Nucleation of superconductivity in a film in a reversing magnetic field

The linearized Ginzburg–Landau operator H = −∂²/∂x² + (−i∂/∂y − A(x))² + V(x) acts in the continuum strip, with ∂ψ/∂x = ½ψ at x = 0 and ∂ψ/∂x = 0 at x = 5. The field B = A′ is 2 for 0 < x < 1.5, −0.5 for 1.5 < x < 3 and 0 for 3 < x < 5, and A(0) = 0. V is 0.5 for 3 < x < 5, and otherwise 0. Enclose E, the bottom of the spectrum.

Bounds are rounded outwards (lower ones down, upper ones up), and the least values of G and the parabolas' minima are rounded down. Gaps come from the printed numbers.

Here A = 2x, −½x + 3.75 and 2.25 in turn. For ψ = e^(iky)f(x), the potential for f is (A − k)² + V, with lowest level E(k).

From above, take f = 15 + 28x − 4x² on 0 < x < 5.
x | ∫f² | ∫f′² | ∫Af² | ∫A²f²
0 to 1.5 | 17703/10 | 744 | 69147/20 | 542781/70
1.5 to 3 | 49023/10 | 168 | 1016793/80 | ≈33173.2
3 to 5 | 114286/15 | 224/3 | 171429/10 | 1542861/40
The best k is ⟨A⟩ ≈ 2.33074023, with energy 0.0690 + 5.5626 − 5.4324 + 0.2744 (the last from V and the boundary), so E ≤ 0.474.

At k = 2.4, for any continuous F, expanding ∫(f′ + Ff)² ≥ 0 bounds E(k) by the least of G = F′ − F² + (A − 2.4)² + V.
x | F | G | least
0 to 0.5 | −0.5 − 0.8x | 4.71 − 10.4x + 3.36x² | 0.350
0.5 to 1 | −1.2 + 0.6x | 4.92 − 8.16x + 3.64x² | 0.400
1 to 1.5 | −1.2 + 0.6x | 4.92 − 8.16x + 3.64x² | 0.346
1.5 to 2 | −0.72 + 0.28x | 1.5841 − 0.9468x + 0.1716x² | 0.376
2 to 2.5 | −0.88 + 0.36x | 1.4081 − 0.7164x + 0.1204x² | 0.369
2.5 to 3 | −0.88 + 0.36x | 1.4081 − 0.7164x + 0.1204x² | 0.342
3 to 3.5 | 0.56 − 0.12x | 0.0889 + 0.1344x − 0.0144x² | 0.362
3.5 to 4 | 0.7 − 0.16x | −0.1275 + 0.224x − 0.0256x² | 0.342
4 to 4.5 | 0.7 − 0.16x | −0.1275 + 0.224x − 0.0256x² | 0.358
4.5 to 5 | 0.7 − 0.16x | −0.1275 + 0.224x − 0.0256x² | 0.352
The boundary terms have the right sign, as F(0) = −0.5 ≥ −0.5 and F(5) = −0.1 ≤ 0, so E(2.4) ≥ 0.342, against an uncertified estimate of 0.448.

A ranges from 0 to 3, and beyond those k the potential only rises. In between, E(k) − k² is a minimum of functions linear in k, so it's concave and lies above its chords. Fine step potentials bound E(k) at each node:
k | E(k) ≥ | parabola below E back to the last node (rounded) | its minimum
0 | 2.682 | – | –
1.8 | 0.735 | k² − 2.8817k + 2.6820 | 0.605 at 1.44
2.4 | 0.448 | k² − 4.6783k + 5.9160 | 0.444 at 2.34
3 | 0.786 | k² − 4.8367k + 6.2960 | 0.447 at 2.42
The weakest stretch, 1.8 to 2.4, gives E ≥ 0.444.

Finite elements at k = 2.374 give E ≤ 0.447805. Adding nodes where the bound is weakest, with each E(k) bounded to five places:
nodes | weakest k | lower | gap/max abs(B) | seconds
2 | 1.82 | −0.7 | 0.57 | 0.1
4 | 2.34 | 0.4446 | 0.0016 | 0.2
6 | 2.38 | 0.447763 | 2.1e-5 | 0.3
With 6 nodes, the parabolas stay above the unrounded upper bound outside [2.3, 2.4], so any minimizing k lies there.

At k = 2.374, ⟨x⟩ ≈ 3.03, ⟨(A − k)²⟩ ≈ 0.0925 and E″ ≈ 1.7, and the regions hold 0.09608, 0.39656 and 0.50736 of the state (uncertified).